Bounds on ground-state properties from bounds on energies

Example 1: BeCl at 2.95 Å (doublet), in 6-31G

BeCl, with its nuclei 2.95 Å apart along z. Its nuclei are fixed at these points, in Å:
Be 0 0 −2.388
Cl 0 0 0.562
We keep 9 electrons in 16 localized ROHF/6-31G orbitals of the doublet, and freeze 12 core electrons. Filled in Hartree–Fock: 1 = σ(Be–Cl), 2 = s(Cl), 3 = px(Cl), 4 = py(Cl). Half filled: 5 = s(Be). Empty: 6 = px(Be), 7 = py(Be), 8 = σ*(Be–Cl). Outer (empty, and beyond the valence shells): 9–12 = s, px, py, pz on Be; 13–16 = s, px, py, pz on Cl.

H is the Hamiltonian in these orbitals, defined by its integrals rounded to doubles, and E₀ is its lowest doublet energy, in this finite basis and not the continuum. Energies are in millihartree, measured from the Hartree–Fock energy, rounded to −474.02890 hartree. Hartree–Fock means the solution that our iterations reach, which need not be the lowest. Bounds are proved, rounding errors included, and other numbers are only computed. The bounds are rounded outwards, and the windows between them come from the printed numbers. A solve can stop short of its optimum, usually by under 0.1 millihartree, so two solves of the same program can differ slightly.

A lower bound L comes from a semidefinite program that writes H − L as a sum of squares, plus terms that vanish at this electron number and spin. The P, Q and G conditions supply the squares O†O in which O is a sum of terms a_p a_q (P), of terms a†_p a†_q (Q), or of terms a†_p a_q and a constant (G). The T2′ condition supplies (C + u)†(C + u) + (C + v)(C + v)†, whose three-body parts cancel. Here C is a sum of cubic terms a†_p a_q a_r, and u and v are sums of single annihilators. We take the state with S_z = S, and use the terms of T2′ that change S_z by ½. The dual program minimizes the energy over one- and two-electron density matrices that give the vanishing terms a zero mean and no allowed square a negative one. No real state need have these relaxed density matrices.

An upper bound comes from a trial state, for which we try two or more choices of orbitals and starting point, suggested by a rough solve with T2′, and keep the most promising. Apart from the bound, we compute the state's second-order perturbation correction, from a random sample of its terms if there are too many to sum. After the rough solve, each solve starts near the trial state's density matrices or from an earlier solution, so a relaxed value that hardly affects the lower bound can stay too close to the trial state's.

A selected-CI trial state of about 200,000 determinants in natural orbitals gives E₀ ≤ −77.99, and second-order perturbation theory would lower its energy by less than 0.01. P, Q and G give E₀ ≥ −89.39, so the window between the bounds is 11.40 wide. Adding T2′ gives E₀ ≥ −78.36, a window of 0.37.

To bound the mean of an observable A, let E(λ) be the lowest doublet energy of H + λ(A − m), where m is the trial state's mean, rounded. Every lowest doublet of H has E(λ) ≤ E₀ + λ(⟨A⟩ − m), and E₀ ≤ U = −77.99. So a lower bound L on E(λ) gives ⟨A⟩ ≥ m − (U − L)/λ if λ > 0, and ⟨A⟩ ≤ m + (U − L)/|λ| if λ < 0.

If the window is W at λ = 0 and L falls by χλ²/2, the best |λ| is √(2W/χ), which bounds ⟨A⟩ to within √(2Wχ). We estimate χ as 2σ²/Δ, where σ² is the squared norm of (A − m)ψ and Δ is its mean excitation energy, both within the determinants of the trial state ψ. Each solve also gives the relaxed mean of A, and so that of H itself, which is L − λ(relaxed mean of A − m). At the best λ this equals U. So we raise |λ| if it lies below U, and lower |λ| if it lies above. For each sign we stop when it is near U, when the relaxed mean of A is nearly at the end of its range, or after four tries.

Observable 1 is the product S·S′ of the spins in the orbitals (σ(Be–Cl) ± σ*(Be–Cl))/√2, which lie mostly at the bond's two ends. Its mean is −0.375 in Hartree–Fock and m = −0.368 in the trial state. The relaxed density matrices give −0.373 with P, Q and G, and −0.370 with T2′. Here σ² = 0.15 and Δ = 670, so χ ≈ 4.5×10⁻⁴.

With P, Q and G, W ≈ 11, so we start at |λ| = 220 and expect ±0.099.
λ | relaxed mean of A | E(λ) ≥ | ⟨A⟩ | relaxed mean of H − U
220 | −0.529 | −111.14 | ≥ m − 33.15/220 ≥ −0.519 | 2
−220 | 0.015 | −136.02 | ≤ m + 58.03/220 ≤ −0.104 | 26
−110 | −0.138 | −100.81 | ≤ m + 22.82/110 ≤ −0.160 | 2
−97 | −0.168 | −98.01 | ≤ m + 20.02/97 ≤ −0.161 | −1
So −0.519 ≤ ⟨A⟩ ≤ −0.161.

With T2′, W ≈ 0.37, so we start at |λ| = 41 and expect ±0.018.
λ | relaxed mean of A | E(λ) ≥ | ⟨A⟩ | relaxed mean of H − U
41 | −0.4118 | −79.29 | ≥ m − 1.30/41 ≥ −0.400 | 0.50
26 | −0.397 | −78.74 | ≥ m − 0.75/26 ≥ −0.397 | 0.00
−41 | −0.2990 | −79.69 | ≤ m + 1.70/41 ≤ −0.326 | 1.13
−19 | −0.339 | −78.63 | ≤ m + 0.64/19 ≤ −0.334 | −0.09
−22 | −0.337 | −78.73 | ≤ m + 0.74/22 ≤ −0.334 | −0.06
So −0.397 ≤ ⟨A⟩ ≤ −0.334.

Observable 2 is the number of electrons in the outer orbitals. Its mean is 0.000 in Hartree–Fock and m = 0.046 in the trial state. The relaxed density matrices give 0.058 with P, Q and G, and 0.047 with T2′. Here σ² = 0.077 and Δ = 1900, so χ ≈ 8.1×10⁻⁵.

With P, Q and G, W ≈ 11, so we start at |λ| = 520 and expect ±0.042.
λ | relaxed mean of A | E(λ) ≥ | ⟨A⟩ | relaxed mean of H − U
520 | 0.025 | −93.70 | ≥ m − 15.71/520 ≥ 0.015 | −5
690 | 0.020 | −97.69 | ≥ m − 19.70/690 ≥ 0.017 | −2
−520 | 2.074 | −235.57 | ≤ m + 157.58/520 ≤ 0.350 | 897
−52 | 0.065 | −90.17 | ≤ m + 12.18/52 ≤ 0.281 | −11
−160 | 0.085 | −93.17 | ≤ m + 15.18/160 ≤ 0.141 | −9
−220 | 0.101 | −95.97 | ≤ m + 17.98/220 ≤ 0.128 | −6
So 0.017 ≤ ⟨A⟩ ≤ 0.128.

With T2′, W ≈ 0.37, so we start at |λ| = 96 and expect ±0.0077.
λ | relaxed mean of A | E(λ) ≥ | ⟨A⟩ | relaxed mean of H − U
96 | 0.0386 | −78.70 | ≥ m − 0.71/96 ≥ 0.038 | 0.00
−96 | 0.0578 | −78.92 | ≤ m + 0.93/96 ≤ 0.056 | 0.20
−76 | 0.0551 | −78.71 | ≤ m + 0.72/76 ≤ 0.056 | −0.03
So 0.038 ≤ ⟨A⟩ ≤ 0.056.

Observable 3 is the ionic weight, the sum of n↑n↓ over the orbitals (σ(Be–Cl) ± σ*(Be–Cl))/√2, which lie mostly at the bond's two ends. Its mean is 0.500 in Hartree–Fock and m = 0.329 in the trial state. The relaxed density matrices give 0.334 with P, Q and G, and 0.332 with T2′. Here σ² = 0.22 and Δ = 720, so χ ≈ 6.1×10⁻⁴.

With P, Q and G, W ≈ 11, so we start at |λ| = 190 and expect ±0.12.
λ | relaxed mean of A | E(λ) ≥ | ⟨A⟩ | relaxed mean of H − U
190 | 0.122 | −110.71 | ≥ m − 32.72/190 ≥ 0.156 | 7
140 | 0.164 | −101.36 | ≥ m − 23.37/140 ≥ 0.162 | 0
−190 | 0.774 | −134.55 | ≤ m + 56.56/190 ≤ 0.627 | 28
−94 | 0.568 | −98.99 | ≤ m + 21.00/94 ≤ 0.553 | 1
So 0.162 ≤ ⟨A⟩ ≤ 0.553.

With T2′, W ≈ 0.37, so we start at |λ| = 35 and expect ±0.021.
λ | relaxed mean of A | E(λ) ≥ | ⟨A⟩ | relaxed mean of H − U
35 | 0.286 | −79.10 | ≥ m − 1.11/35 ≥ 0.297 | 0.40
24 | 0.299 | −78.70 | ≥ m − 0.71/24 ≥ 0.299 | 0.01
−35 | 0.374 | −79.13 | ≤ m + 1.14/35 ≤ 0.362 | 0.44
−23 | 0.359 | −78.70 | ≤ m + 0.71/23 ≤ 0.360 | −0.02
So 0.299 ≤ ⟨A⟩ ≤ 0.360.

Observable 4 is the occupation of s(Be). Its mean is 1.000 in Hartree–Fock and m = 1.075 in the trial state. The relaxed density matrices give 1.089 with P, Q and G, and 1.072 with T2′. Here σ² = 0.13 and Δ = 350, so χ ≈ 7.4×10⁻⁴.

With P, Q and G, W ≈ 11, so we start at |λ| = 170 and expect ±0.13.
λ | relaxed mean of A | E(λ) ≥ | ⟨A⟩ | relaxed mean of H − U
170 | 0.070 | −134.57 | ≥ m − 56.58/170 ≥ 0.742 | 114
45 | 1.028 | −90.32 | ≥ m − 12.33/45 ≥ 0.801 | −10
85 | 0.997 | −92.87 | ≥ m − 14.88/85 ≥ 0.899 | −8
110 | 0.968 | −95.13 | ≥ m − 17.14/110 ≥ 0.919 | −5
−170 | 1.828 | −173.39 | ≤ m + 95.40/170 ≤ 1.637 | 33
−79 | 1.680 | −109.65 | ≤ m + 31.66/79 ≤ 1.476 | 16
−48 | 1.376 | −94.84 | ≤ m + 16.85/48 ≤ 1.427 | −2
So 0.919 ≤ ⟨A⟩ ≤ 1.427.

With T2′, W ≈ 0.37, so we start at |λ| = 32 and expect ±0.023.
λ | relaxed mean of A | E(λ) ≥ | ⟨A⟩ | relaxed mean of H − U
32 | 1.036 | −79.03 | ≥ m − 1.04/32 ≥ 1.042 | 0.21
25 | 1.041 | −78.79 | ≥ m − 0.80/25 ≥ 1.043 | 0.05
−32 | 1.157 | −79.51 | ≤ m + 1.52/32 ≤ 1.123 | 1.10
−15 | 1.105 | −78.58 | ≤ m + 0.59/15 ≤ 1.115 | −0.14
−18 | 1.110 | −78.69 | ≤ m + 0.70/18 ≤ 1.114 | −0.07
−20 | 1.119 | −78.76 | ≤ m + 0.77/20 ≤ 1.114 | 0.11
So 1.043 ≤ ⟨A⟩ ≤ 1.114.

Observable 5 is the net charge of Cl, from intrinsic atomic orbitals (built on a minimal ANO-RCC basis, with the valence p shell on Be), with any outer orbital counted on its own atom. Its mean is −0.574 in Hartree–Fock and m = −0.275 in the trial state. The relaxed density matrices give −0.259 with P, Q and G, and −0.278 with T2′. Here σ² = 0.27 and Δ = 260, so χ ≈ 0.0021.

With P, Q and G, W ≈ 11, so we start at |λ| = 100 and expect ±0.21.
λ | relaxed mean of A | E(λ) ≥ | ⟨A⟩ | relaxed mean of H − U
100 | −0.610 | −106.10 | ≥ m − 28.11/100 ≥ −0.557 | 5
79 | −0.547 | −99.71 | ≥ m − 21.72/79 ≥ −0.550 | 0
−100 | 0.027 | −106.34 | ≤ m + 28.35/100 ≤ 0.009 | 2
So −0.550 ≤ ⟨A⟩ ≤ 0.009.

With T2′, W ≈ 0.37, so we start at |λ| = 19 and expect ±0.039.
λ | relaxed mean of A | E(λ) ≥ | ⟨A⟩ | relaxed mean of H − U
19 | −0.349 | −79.03 | ≥ m − 1.04/19 ≥ −0.330 | 0.37
13 | −0.325 | −78.66 | ≥ m − 0.67/13 ≥ −0.327 | −0.02
−19 | −0.204 | −79.05 | ≤ m + 1.06/19 ≤ −0.219 | 0.29
−14 | −0.219 | −78.75 | ≤ m + 0.76/14 ≤ −0.220 | 0.02
So −0.327 ≤ ⟨A⟩ ≤ −0.220.

Observable 6 is the number of electrons in the orbitals that Hartree–Fock leaves empty. Its mean is 0.000 in Hartree–Fock and m = 0.204 in the trial state. The relaxed density matrices give 0.233 with P, Q and G, and 0.204 with T2′. Here σ² = 0.32 and Δ = 860, so χ ≈ 7.4×10⁻⁴.

With P, Q and G, W ≈ 11, so we start at |λ| = 170 and expect ±0.13.
λ | relaxed mean of A | E(λ) ≥ | ⟨A⟩ | relaxed mean of H − U
170 | 0.090 | −99.90 | ≥ m − 21.91/170 ≥ 0.075 | −3
190 | 0.084 | −102.23 | ≥ m − 24.24/190 ≥ 0.076 | −1
−170 | 1.635 | −177.47 | ≤ m + 99.48/170 ≤ 0.790 | 144
−40 | 0.342 | −92.50 | ≤ m + 14.51/40 ≤ 0.567 | −9
−68 | 0.488 | −98.23 | ≤ m + 20.24/68 ≤ 0.502 | −1
So 0.076 ≤ ⟨A⟩ ≤ 0.502.

With T2′, W ≈ 0.37, so we start at |λ| = 32 and expect ±0.023.
λ | relaxed mean of A | E(λ) ≥ | ⟨A⟩ | relaxed mean of H − U
32 | 0.159 | −79.09 | ≥ m − 1.10/32 ≥ 0.169 | 0.34
22 | 0.171 | −78.70 | ≥ m − 0.71/22 ≥ 0.171 | 0.02
−32 | 0.284 | −79.57 | ≤ m + 1.58/32 ≤ 0.254 | 0.98
−16 | 0.240 | −78.65 | ≤ m + 0.66/16 ≤ 0.246 | −0.08
−18 | 0.243 | −78.74 | ≤ m + 0.75/18 ≤ 0.246 | −0.05
So 0.171 ≤ ⟨A⟩ ≤ 0.246.

Example 2: BeAs at 4.20 Å (doublet), in cc-pVDZ

The definitions and methods carry over from above, with every symbol now referring to this example.

BeAs, with its nuclei 4.20 Å apart along z. Its nuclei are fixed at these points, in Å:
Be 0 0 −3.746
As 0 0 0.454
We keep 7 electrons in 26 localized ROHF/cc-pVDZ orbitals of the doublet, and freeze 30 core electrons. Filled in Hartree–Fock: 1 = s(Be), 2 = s(As), 3 = px(As). Half filled: 4 = py(As). Empty: 5 = py(Be), 6 = px(Be), 7 = pz(Be), 8 = pz(As). Outer (empty, and beyond the valence shells): 9–17 = s, px, py, pz, dxy, dyz, dz², dxz, dx²−y² on Be; 18–26 = s, px, py, pz, dxy, dyz, dz², dxz, dx²−y² on As.

Energies are in millihartree, measured from the Hartree–Fock energy, rounded to −2248.64998 hartree.

A selected-CI trial state of about 200,000 determinants in localized orbitals gives E₀ ≤ −142.93, and second-order perturbation theory would lower its energy by 0.02. P, Q and G give E₀ ≥ −183.77, so the window between the bounds is 40.84 wide. Adding T2′ gives E₀ ≥ −147.37, a window of 4.44.

Every lowest doublet of H has E(λ) ≤ E₀ + λ(⟨A⟩ − m), and E₀ ≤ U = −142.93.

Observable 1 is the number of electrons in the orbitals that Hartree–Fock leaves empty. Its mean is 0.000 in Hartree–Fock and m = 1.256 in the trial state. The relaxed density matrices give 1.336 with P, Q and G, and 1.264 with T2′. Here σ² = 0.42 and Δ = 710, so χ ≈ 0.0012.

With P, Q and G, W ≈ 41, so we start at |λ| = 260 and expect ±0.31.
λ | relaxed mean of A | E(λ) ≥ | ⟨A⟩ | relaxed mean of H − U
260 | 0.125 | −426.49 | ≥ m − 283.56/260 ≥ 0.165 | 10
−260 | 4.372 | −626.93 | ≤ m + 484.00/260 ≤ 3.118 | 326
−78 | 2.330 | −238.93 | ≤ m + 96.00/78 ≤ 2.487 | −12
−99 | 2.510 | −263.24 | ≤ m + 120.31/99 ≤ 2.472 | 4
So 0.165 ≤ ⟨A⟩ ≤ 2.472.

With T2′, W ≈ 4.4, so we start at |λ| = 86 and expect ±0.10.
λ | relaxed mean of A | E(λ) ≥ | ⟨A⟩ | relaxed mean of H − U
86 | 0.212 | −217.25 | ≥ m − 74.32/86 ≥ 0.391 | 15.5
37 | 0.354 | −168.66 | ≥ m − 25.73/37 ≥ 0.560 | 7.6
21 | 0.536 | −155.36 | ≥ m − 12.43/21 ≥ 0.664 | 2.7
16 | 0.659 | −152.01 | ≥ m − 9.08/16 ≥ 0.688 | 0.5
−86 | 2.460 | −220.71 | ≤ m + 77.78/86 ≤ 2.161 | 25.8
−30 | 2.105 | −162.25 | ≤ m + 19.32/30 ≤ 1.900 | 6.2
−19 | 1.921 | −153.78 | ≤ m + 10.85/19 ≤ 1.828 | 1.8
−16 | 1.839 | −151.91 | ≤ m + 8.98/16 ≤ 1.818 | 0.3
So 0.688 ≤ ⟨A⟩ ≤ 1.818.

Observable 2 is the dipole moment along z, in atomic units, with the nuclei and any core included. Its mean is −0.218 in Hartree–Fock and m = 0.076 in the trial state. The relaxed density matrices give −0.183 with P, Q and G, and −0.034 with T2′. Here σ² = 9.7 and Δ = 400, so χ ≈ 0.048.

With P, Q and G, W ≈ 41, so we start at |λ| = 41 and expect ±2.0.
λ | relaxed mean of A | E(λ) ≥ | ⟨A⟩ | relaxed mean of H − U
41 | −8.485 | −355.42 | ≥ m − 212.49/41 ≥ −5.107 | 139
18 | −3.340 | −213.17 | ≥ m − 70.24/18 ≥ −3.827 | −9
21 | −4.054 | −224.53 | ≥ m − 81.60/21 ≥ −3.810 | 5
−41 | 7.994 | −326.80 | ≤ m + 183.87/41 ≤ 4.561 | 141
−18 | 2.797 | −202.35 | ≤ m + 59.42/18 ≤ 3.378 | −10
−21 | 3.469 | −211.67 | ≤ m + 68.74/21 ≤ 3.350 | 3
So −3.810 ≤ ⟨A⟩ ≤ 3.350.

With T2′, W ≈ 4.4, so we start at |λ| = 14 and expect ±0.65.
λ | relaxed mean of A | E(λ) ≥ | ⟨A⟩ | relaxed mean of H − U
14 | −2.235 | −162.46 | ≥ m − 19.53/14 ≥ −1.319 | 12.8
6.6 | −0.851 | −150.85 | ≥ m − 7.92/6.6 ≥ −1.124 | −1.8
8.1 | −1.077 | −152.40 | ≥ m − 9.47/8.1 ≥ −1.094 | −0.1
−14 | 1.579 | −155.46 | ≤ m + 12.53/14 ≤ 0.971 | 8.5
−7.7 | 0.665 | −149.27 | ≤ m + 6.34/7.7 ≤ 0.900 | −1.8
−9.3 | 0.831 | −150.34 | ≤ m + 7.41/9.3 ≤ 0.873 | −0.4
So −1.094 ≤ ⟨A⟩ ≤ 0.873.

Observable 3 is the number of electrons in the outer orbitals. Its mean is 0.000 in Hartree–Fock and m = 0.082 in the trial state. The relaxed density matrices give 0.119 with P, Q and G, and 0.091 with T2′. Here σ² = 0.13 and Δ = 1500, so χ ≈ 1.7×10⁻⁴.

With P, Q and G, W ≈ 41, so we start at |λ| = 690 and expect ±0.12.
λ | relaxed mean of A | E(λ) ≥ | ⟨A⟩ | relaxed mean of H − U
690 | 0.040 | −193.02 | ≥ m − 50.09/690 ≥ 0.009 | −21
1000 | 0.029 | −207.92 | ≥ m − 64.99/1000 ≥ 0.017 | −12
1200 | 0.024 | −219.10 | ≥ m − 76.17/1200 ≥ 0.018 | −7
−690 | 4.873 | −1461.83 | ≤ m + 1318.90/690 ≤ 1.994 | 1987
−81 | 0.143 | −187.67 | ≤ m + 44.74/81 ≤ 0.635 | −40
−230 | 0.235 | −202.36 | ≤ m + 59.43/230 ≤ 0.341 | −24
−290 | 0.415 | −215.17 | ≤ m + 72.24/290 ≤ 0.332 | 24
So 0.018 ≤ ⟨A⟩ ≤ 0.332.

With T2′, W ≈ 4.4, so we start at |λ| = 230 and expect ±0.039.
λ | relaxed mean of A | E(λ) ≥ | ⟨A⟩ | relaxed mean of H − U
230 | 0.057 | −149.74 | ≥ m − 6.81/230 ≥ 0.052 | −1.1
260 | 0.054 | −150.53 | ≥ m − 7.60/260 ≥ 0.052 | −0.3
−230 | 0.183 | −157.58 | ≤ m + 14.65/230 ≤ 0.146 | 8.6
−130 | 0.127 | −150.65 | ≤ m + 7.72/130 ≤ 0.142 | −1.9
−160 | 0.140 | −152.17 | ≤ m + 9.24/160 ≤ 0.140 | 0.0
So 0.052 ≤ ⟨A⟩ ≤ 0.140.

Observable 4 is the net charge of As, from intrinsic atomic orbitals (built on a minimal ANO-RCC basis, with the valence p shell on Be), with any outer orbital counted on its own atom. Its mean is −0.020 in Hartree–Fock and m = 0.006 in the trial state. The relaxed density matrices give −0.028 with P, Q and G, and −0.008 with T2′. Here σ² = 0.030 and Δ = 290, so χ ≈ 2.1×10⁻⁴.

With P, Q and G, W ≈ 41, so we start at |λ| = 620 and expect ±0.13.
λ | relaxed mean of A | E(λ) ≥ | ⟨A⟩ | relaxed mean of H − U
620 | −1.911 | −688.03 | ≥ m − 545.10/620 ≥ −0.874 | 643
130 | −0.350 | −205.15 | ≥ m − 62.22/130 ≥ −0.473 | −16
180 | −0.546 | −227.83 | ≥ m − 84.90/180 ≥ −0.466 | 14
160 | −0.469 | −217.57 | ≥ m − 74.64/160 ≥ −0.461 | 1
−620 | 1.764 | −671.76 | ≤ m + 528.83/620 ≤ 0.859 | 561
−140 | 0.265 | −195.17 | ≤ m + 52.24/140 ≤ 0.380 | −16
−190 | 0.435 | −212.37 | ≤ m + 69.44/190 ≤ 0.372 | 12
−170 | 0.369 | −204.47 | ≤ m + 61.54/170 ≤ 0.368 | 0
So −0.461 ≤ ⟨A⟩ ≤ 0.368.

With T2′, W ≈ 4.4, so we start at |λ| = 200 and expect ±0.043.
λ | relaxed mean of A | E(λ) ≥ | ⟨A⟩ | relaxed mean of H − U
200 | −0.630 | −199.52 | ≥ m − 56.59/200 ≥ −0.277 | 70.6
42 | −0.066 | −149.17 | ≥ m − 6.24/42 ≥ −0.143 | −3.2
68 | −0.121 | −151.68 | ≥ m − 8.75/68 ≥ −0.123 | −0.1
−200 | 0.493 | −177.61 | ≤ m + 34.68/200 ≤ 0.180 | 62.7
−45 | 0.019 | −147.42 | ≤ m + 4.49/45 ≤ 0.106 | −3.9
−86 | 0.059 | −148.59 | ≤ m + 5.66/86 ≤ 0.072 | −1.1
−100 | 0.095 | −149.55 | ≤ m + 6.62/100 ≤ 0.073 | 2.3
So −0.123 ≤ ⟨A⟩ ≤ 0.072.

Observable 5 is the occupation of pz(Be). Its mean is 0.000 in Hartree–Fock and m = 0.083 in the trial state. The relaxed density matrices give 0.110 with P, Q and G, and 0.084 with T2′. Here σ² = 0.13 and Δ = 340, so χ ≈ 7.6×10⁻⁴.

With P, Q and G, W ≈ 41, so we start at |λ| = 330 and expect ±0.25.
λ | relaxed mean of A | E(λ) ≥ | ⟨A⟩ | relaxed mean of H − U
330 | 0.009 | −201.64 | ≥ m − 58.71/330 ≥ −0.095 | −34
910 | 0.002 | −247.30 | ≥ m − 104.37/910 ≥ −0.032 | −31
2000 | 0.001 | −336.59 | ≥ m − 193.66/2000 ≥ −0.014 | −30
−330 | 1.841 | −503.83 | ≤ m + 360.90/330 ≤ 1.177 | 219
−120 | 0.954 | −240.19 | ≤ m + 97.26/120 ≤ 0.894 | 7
So −0.014 ≤ ⟨A⟩ ≤ 0.894. The lower end is no news, as A ≥ 0 in any state.

With T2′, W ≈ 4.4, so we start at |λ| = 110 and expect ±0.082.
λ | relaxed mean of A | E(λ) ≥ | ⟨A⟩ | relaxed mean of H − U
110 | 0.027 | −151.41 | ≥ m − 8.48/110 ≥ 0.005 | −2.3
170 | 0.019 | −155.02 | ≥ m − 12.09/170 ≥ 0.011 | −1.2
200 | 0.016 | −156.99 | ≥ m − 14.06/200 ≥ 0.012 | −0.7
−110 | 0.988 | −207.16 | ≤ m + 64.23/110 ≤ 0.667 | 35.3
−33 | 0.252 | −149.07 | ≤ m + 6.14/33 ≤ 0.270 | −0.6
So 0.012 ≤ ⟨A⟩ ≤ 0.270.

Observable 6 is the probability n↑n↓ that pz(As) holds two electrons. Its mean is 0.000 in Hartree–Fock and m = 0.004 in the trial state. The relaxed density matrices give 0.175 with P, Q and G, and 0.196 with T2′. Here σ² = 0.0035 and Δ = 1000, so χ ≈ 7.0×10⁻⁶.

With P, Q and G, W ≈ 41, so we start at |λ| = 3400 and expect ±0.024.
λ | relaxed mean of A | E(λ) ≥ | ⟨A⟩ | relaxed mean of H − U
3400 | 0.000 | −194.74 | ≥ m − 51.81/3400 ≥ −0.012 | −38
−3400 | 0.996 | −3490.02 | ≤ m + 3347.09/3400 ≤ 0.989 | 26
−2600 | 0.994 | −2697.22 | ≤ m + 2554.29/2600 ≤ 0.987 | 20
−2100 | 0.993 | −2202.26 | ≤ m + 2059.33/2100 ≤ 0.985 | 18
−1700 | 0.991 | −1807.08 | ≤ m + 1664.15/1700 ≤ 0.983 | 14
So −0.012 ≤ ⟨A⟩ ≤ 0.983. The lower end is no news, as A ≥ 0 in any state.

With T2′, W ≈ 4.4, so we start at |λ| = 1100 and expect ±0.0078.
λ | relaxed mean of A | E(λ) ≥ | ⟨A⟩ | relaxed mean of H − U
1100 | 0.0002 | −149.90 | ≥ m − 6.97/1100 ≥ −0.003 | −2.8
−1100 | 0.9878 | −1195.48 | ≤ m + 1052.55/1100 ≤ 0.961 | 29.6
−360 | 0.971 | −472.10 | ≤ m + 329.17/360 ≤ 0.919 | 19.0
−140 | 0.942 | −261.67 | ≤ m + 118.74/140 ≤ 0.853 | 12.6
−67 | 0.882 | −194.78 | ≤ m + 51.85/67 ≤ 0.778 | 7.0
So −0.003 ≤ ⟨A⟩ ≤ 0.778. The lower end is no news, as A ≥ 0 in any state.